Barta's bound for the XXZ model on a polyhedron of 24 triangles and 4 quadrilaterals

For 18 spins 1/2, H = Σ (−SᵢˣSⱼˣ − SᵢʸSⱼʸ + 2 SᵢᶻSⱼᶻ) over 44 bonds: the path 1–2–…–18, 1–3, 1–4, 2–4, 2–13, 2–14, 3–7, 3–14, 4–9, 4–10, 5–7, 5–8, 5–9, 6–8, 7–14, 7–15, 8–18, 9–12, 9–18, 10–12, 10–13, 11–13, 12–18, 13–17, 14–17, 15–17, 15–18, 16–18. Bound the lowest energy E with total Sᶻ = 0, and the step from E to the lowest energy with Sᶻ = 1.

Bounds are rounded outwards (lower ones down, upper ones up) unless marked “about”, and the stars' minima are rounded down. Errors and the step's range come from the printed bounds.

Every exchange element is −1/2, though the graph has odd loops, so E ≥ min Hψ/ψ for any ψ > 0 on the 48,620 configurations with 9 spins down. If a counts antiparallel bonds, ψ = 1 has Hψ/ψ = 22 − 1.5a. As a is at most 31 and averages 44×2×9×9/(18×17) = 396/17, −24.5 ≤ E ≤ −12.941.

Take ψ = tᵃ with t = 1.28. Exchanging an antiparallel bond's spins adds −½t^(the change in a) to the diagonal energy. The worst configuration at 12 of the 21 values of a:
a | configurations | down spins of the worst | Hψ/ψ
31 | 8 | {1,2,3,5,8,10,12,15,17} | −9 − ½(5t⁻¹ + 6t⁻² + 18t⁻³ + 2t⁻⁵) ≥ −17.367
29 | 544 | {2,4,6,7,9,11,13,15,16} | −7 − ½(2t + 6 + 8t⁻¹ + 5t⁻² + 6t⁻³ + 2t⁻⁵) ≥ −17.653
28 | 1628 | {1,5,7,8,10,12,13,14,16} | −6 − ½(8t + 12t⁻¹ + 8t⁻²) ≥ −18.249
27 | 3736 | {1,2,7,8,9,12,13,14,16} | −5 − ½(t³ + 6t + 6 + 8t⁻¹ + 4t⁻² + 2t⁻³) ≥ −17.712
25 | 6560 | {2,3,7,8,9,12,13,14,16} | −3 − ½(4t³ + 2t² + 6t + 5 + 4t⁻¹ + 3t⁻² + t⁻³) ≥ −17.890
23 | 6000 | {1,3,6,7,10,12,14,15,16} | −1 − ½(2t⁵ + 2t³ + 5t² + 6t + 2 + 4t⁻¹ + 2t⁻²) ≥ −17.642
21 | 4280 | {3,4,5,7,9,10,11,14,15} | 1 − ½(t⁴ + 7t³ + 8t² + 4t + 1) ≥ −17.296
19 | 2064 | {1,2,3,6,7,11,12,14,15} | 3 − ½(4t⁵ + 4t³ + 6t² + 2t + 1 + t⁻¹ + t⁻³) ≥ −15.391
17 | 704 | {2,3,4,5,7,8,9,10,14} | 5 − ½(t⁶ + 4t⁵ + 3t³ + 5t² + 2t + 2) ≥ −13.593
15 | 248 | {1,3…8,10,11} | 7 − ½(2t⁷ + t⁶ + t⁵ + 4t³ + 5t² + t + t⁻¹) ≥ −11.868
13 | 56 | {1…8,11} | 9 − ½(2t⁷ + 4t⁵ + 2t⁴ + 2t³ + t² + t + 1) ≥ −10.243
10 | 8 | {1…9} | 12 − ½(4t⁷ + 2t⁵ + 2t⁴ + 2t³) ≥ −7.477
The other values of a give at least −18.207, so E ≥ −18.249. Raising t worsens the row a = 25, and lowering it a = 28. Numerically, those values of a hold 10% and 20% of the true state's weight.

For comparison, a star of d bonds with Sᶻ = m has its lowest level at −Δ/4 − ½√((d+1)²/4 + (Δ² − 1)m²) if |m| ≤ (d − 1)/2, where Δ = 2 is the zz coupling. Its polarized states, at Δd/4, lie higher. H is half the sum of the stars of 3, 5 and 6 bonds around every site, with the minima −0.5 − ½√(2² + 3×1²), −0.5 − ½√(3² + 3×2²) and −0.5 − ½√(3.5² + 3×2.5²), so E ≥ ½(−4×1.823 − 8×2.792 − 6×3.284) = −24.666.

The eigenvector certifies −16.42152 ≤ E ≤ −16.42151. Barta's and Rayleigh's bounds, each optimized, with parameters counted after symmetry and errors relative to that upper end:
  tᵃ (1 parameter, 0.2 s): −18.245 (11%) and −16.187 (1.4%)
  a factor per bond (7 parameters, 0.2 s): −17.608 (7.2%) and −16.354 (0.41%)
  + pairs at distance 2 (20 parameters, 0.4 s): −17.339 (5.6%) and −16.395 (0.16%)
  + all pairs (24 parameters, 0.4 s): −17.246 (5.0%) and −16.399 (0.14%)
Rayleigh's best t is about 1.396, and at its unrounded value Barta's bound is about −27.0.

With 8 spins down, such functions give [−16.833, −15.946]. So by them alone the step lies between −16.833 + 16.399 = −0.434 and −15.946 + 17.246 = 1.3, which doesn't even show its sign. That sector's eigenvector certifies [−15.96877, −15.96876], and the two eigenvectors narrow the difference to [0.45274, 0.45276].